Effective mass along ∇x from the ground state's density, in a simple cubic lattice with space group Pa3̄

In the infinite continuum, H = −∇² + (∇²√ρ)/√ρ has ground state √ρ, where

ρ = 1 − 0.15 C₁ + 0.5 C₂
C₁ = cos 2x + cos 2y + cos 2z
C₂ = cos 2x sin 2y sin z + cyclic

For small k along ∇x the lowest band is φ|k|². Bound φ = m/m*, which is also a mean-field condensate's superfluid fraction at this density. “+ cyclic” adds the two images, under x → y → z → x, of all the terms before it in its sum.

Bounds are rounded outwards (lower ones down, upper ones up). Percentages come from the printed numbers.

For periodic u, the state √ρ exp(iκ(x + u)) has energy κ²J, where J = ⟨ρ|∇(x + u)|²⟩ is a mean over the cell. The best u is exact to order κ², so φ = min J. Subdividing the cell proves 0.39 ≤ ρ ≤ 2.05, so φ ≥ 0.39. By Cauchy–Schwarz, any conserved current also gives a lower bound. A uniform one gives φ ≥ 1/⟨1/ρ⟩ ≥ 0.87, and straight streamlines (Leggett) the mean of each line's harmonic mean, φ ≥ 0.89. At fixed x, ρ averages to 1 − 0.15 cos 2x, so the best u(x) gives the harmonic mean of that, φ ≤ 0.989.

Any u has a residual r = ∇·ρ∇(x + u), and correcting it would lower J by exactly ⟨r (−∇·ρ∇)⁻¹ r⟩. Replacing ρ there by its extremes puts the minimum between J − R/0.39 and J − R/2.05, where R = ⟨r (−∇²)⁻¹ r⟩. These 38 waves are needed, with −∇²f = tf:

wave | t | mean square
f₁ = sin 2x | 4 | 1/2
f₂ = sin 2x sin 2y sin z | 9 | 1/8
f₃ = cos 2x sin y cos 2z | 9 | 1/8
f₄ = cos x cos 2y sin 2z | 9 | 1/8
f₅ = cos y sin z | 2 | 1/4
f₆ = cos 2x sin y | 5 | 1/4
f₇ = sin y cos 2z | 5 | 1/4
f₈ = sin 2x cos 2y | 8 | 1/4
f₉ = sin 2x cos 2z | 8 | 1/4
f₁₀ = cos 3y sin z | 10 | 1/4
f₁₁ = cos y sin 3z | 10 | 1/4
f₁₂ = sin 4x | 16 | 1/2
f₁₃ = cos 3x cos 2y sin 2z | 17 | 1/8
f₁₄ = cos 2x sin 3y cos 2z | 17 | 1/8
f₁₅ = sin 2x sin 2y sin 3z | 17 | 1/8
f₁₆ = cos 4x cos y sin z | 18 | 1/8
f₁₇ = cos x sin 4y cos z | 18 | 1/8
f₁₈ = sin x sin y sin 4z | 18 | 1/8
f₁₉ = cos 3y sin 3z | 18 | 1/4
f₂₀ = sin 4x cos 2y | 20 | 1/4
f₂₁ = sin 4x cos 2z | 20 | 1/4
f₂₂ = sin 4x sin 2y sin z | 21 | 1/8
f₂₃ = cos 4x sin y cos 2z | 21 | 1/8
f₂₄ = sin 2x sin 4y sin z | 21 | 1/8
f₂₅ = cos 2x sin y cos 4z | 21 | 1/8
f₂₆ = cos 4x cos 3y sin z | 26 | 1/8
f₂₇ = cos 4x cos y sin 3z | 26 | 1/8
f₂₈ = cos 3x sin 4y cos z | 26 | 1/8
f₂₉ = sin 3x sin y sin 4z | 26 | 1/8
f₃₀ = cos x sin 4y cos 3z | 26 | 1/8
f₃₁ = sin x sin 3y sin 4z | 26 | 1/8
f₃₂ = sin 4x cos 4y | 32 | 1/4
f₃₃ = sin 4x cos 4z | 32 | 1/4
f₃₄ = cos 4x cos 3y sin 3z | 34 | 1/8
f₃₅ = cos 3x sin 4y cos 3z | 34 | 1/8
f₃₆ = sin 3x sin 3y sin 4z | 34 | 1/8
f₃₇ = sin 4x cos 4y cos 2z | 36 | 1/8
f₃₈ = sin 4x cos 2y cos 4z | 36 | 1/8

∇x·∇C₁ = −2 f₁ and ∇x·∇C₂ = −2 f₂ + 2 f₃ + f₄. So u = 0 has r = 0.3 f₁ − f₂ + f₃ + 0.5 f₄ and R = 0.3²×(1/2)/4 + 1²×(1/8)/9 + 1²×(1/8)/9 + 0.5²×(1/8)/9 ≈ 0.04250, giving 0.891 ≤ φ ≤ 0.980. Next vary u in f₁, f₂ and f₃.

−∇·(C₁∇f₁) = 4 f₈ + 4 f₉ + 4 f₁₂
−∇·(C₂∇f₁) = f₄ − 3 f₁₃ + 4 f₂₂ − 4 f₂₃
−∇·(C₁∇f₂) = −(7/2) f₂ + (11/2) f₁₅ + (13/2) f₂₂ + (13/2) f₂₄
−∇·(C₂∇f₂) = −(1/8) f₅ + (5/8) f₁₀ + (5/8) f₁₁ + f₁₂ + (9/8) f₁₆ + (9/8) f₁₇ − (9/8) f₁₉ − (5/4) f₂₁ − (13/8) f₂₆ − (13/8) f₂₇ − (13/8) f₂₈ − (13/8) f₃₀ − 2 f₃₂ + (17/8) f₃₄ + (17/8) f₃₅ + (9/4) f₃₇
−∇·(C₁∇f₃) = −(7/2) f₃ + (5/2) f₆ + (5/2) f₇ + (11/2) f₁₄ + (13/2) f₂₃ + (13/2) f₂₅
−∇·(C₂∇f₃) = −(1/8) f₅ + (5/8) f₁₀ + (5/8) f₁₁ + f₁₂ − (9/8) f₁₆ + (9/8) f₁₈ − (9/8) f₁₉ − (5/4) f₂₀ + (13/8) f₂₆ + (13/8) f₂₇ − (13/8) f₂₉ − (13/8) f₃₁ + 2 f₃₃ − (17/8) f₃₄ + (17/8) f₃₆ − (9/4) f₃₈

With coefficients c₁, c₂ and c₃, J = 1 − 0.3 c₁ + 0.25 c₂ − 0.25 c₃ + 2 c₁² + 1.190625 c₂² + 1.190625 c₃². Near its minimum, u = 0.07 f₁ − 0.1 f₂ + 0.1 f₃ has J ≈ 0.9626 and
r = 0.02 f₁ − 0.0475 f₂ + 0.0475 f₃ + 0.465 f₄ + 0.0375 f₆ + 0.0375 f₇ + 0.042 f₈ + 0.042 f₉ + 0.042 f₁₂ + 0.105 f₁₃ + 0.0825 f₁₄ − 0.0825 f₁₅ + 0.1125 f₁₆ + 0.05625 f₁₇ − 0.05625 f₁₈ + 0.0625 f₂₀ − 0.0625 f₂₁ − 0.2375 f₂₂ + 0.2375 f₂₃ − 0.0975 f₂₄ + 0.0975 f₂₅ − 0.1625 f₂₆ − 0.1625 f₂₇ − 0.08125 f₂₈ + 0.08125 f₂₉ − 0.08125 f₃₀ + 0.08125 f₃₁ − 0.1 f₃₂ − 0.1 f₃₃ + 0.2125 f₃₄ + 0.10625 f₃₅ − 0.10625 f₃₆ + 0.1125 f₃₇ + 0.1125 f₃₈.
Then R ≈ 0.00549 (its largest parts being 55% from f₄, 6.1% from f₂₂ and 6.1% from f₂₃), so 0.948 ≤ φ ≤ 0.960. The best u has the symmetry of ∇x·∇ρ, and all such waves up to a cutoff give:

symmetrized waves in u | J ≤ | φ ≥ | φ ≤ | width/(1 − φ) | time
16 with t ≤ 9 | 0.9591 | 0.9524 | 0.9578 | 12% | 1 ms
38 with t ≤ 17 | 0.9587 | 0.9529 | 0.9576 | 11% | 1 ms
86 with t ≤ 29 | 0.9572 | 0.9552 | 0.9568 | 3.7% | 10 ms
193 with t ≤ 51 | 0.95643 | 0.95619 | 0.95639 | 0.46% | 4 ms
372 with t ≤ 80 | 0.956340 | 0.956308 | 0.956335 | 0.062% | 16 ms

So 1.045658 ≤ m*/m ≤ 1.045689. Second order in ρ − 1 gives 1 − 0.04250, which is provably too high, by about 2.7% of 1 − φ.

Changing the modulation gives:

ρ | second order | certified φ
1 − 0.075 C₁ + 0.25 C₂ | 0.9894 | [0.9894, 0.9895]
1 + 0.075 C₁ − 0.25 C₂ | 0.9894 | [0.9888, 0.9889]
1 + 0.5 C₂ | 0.9688 | [0.9669, 0.9670]
1 − 0.15 C₁ | 0.9888 | [0.9885, 0.9886]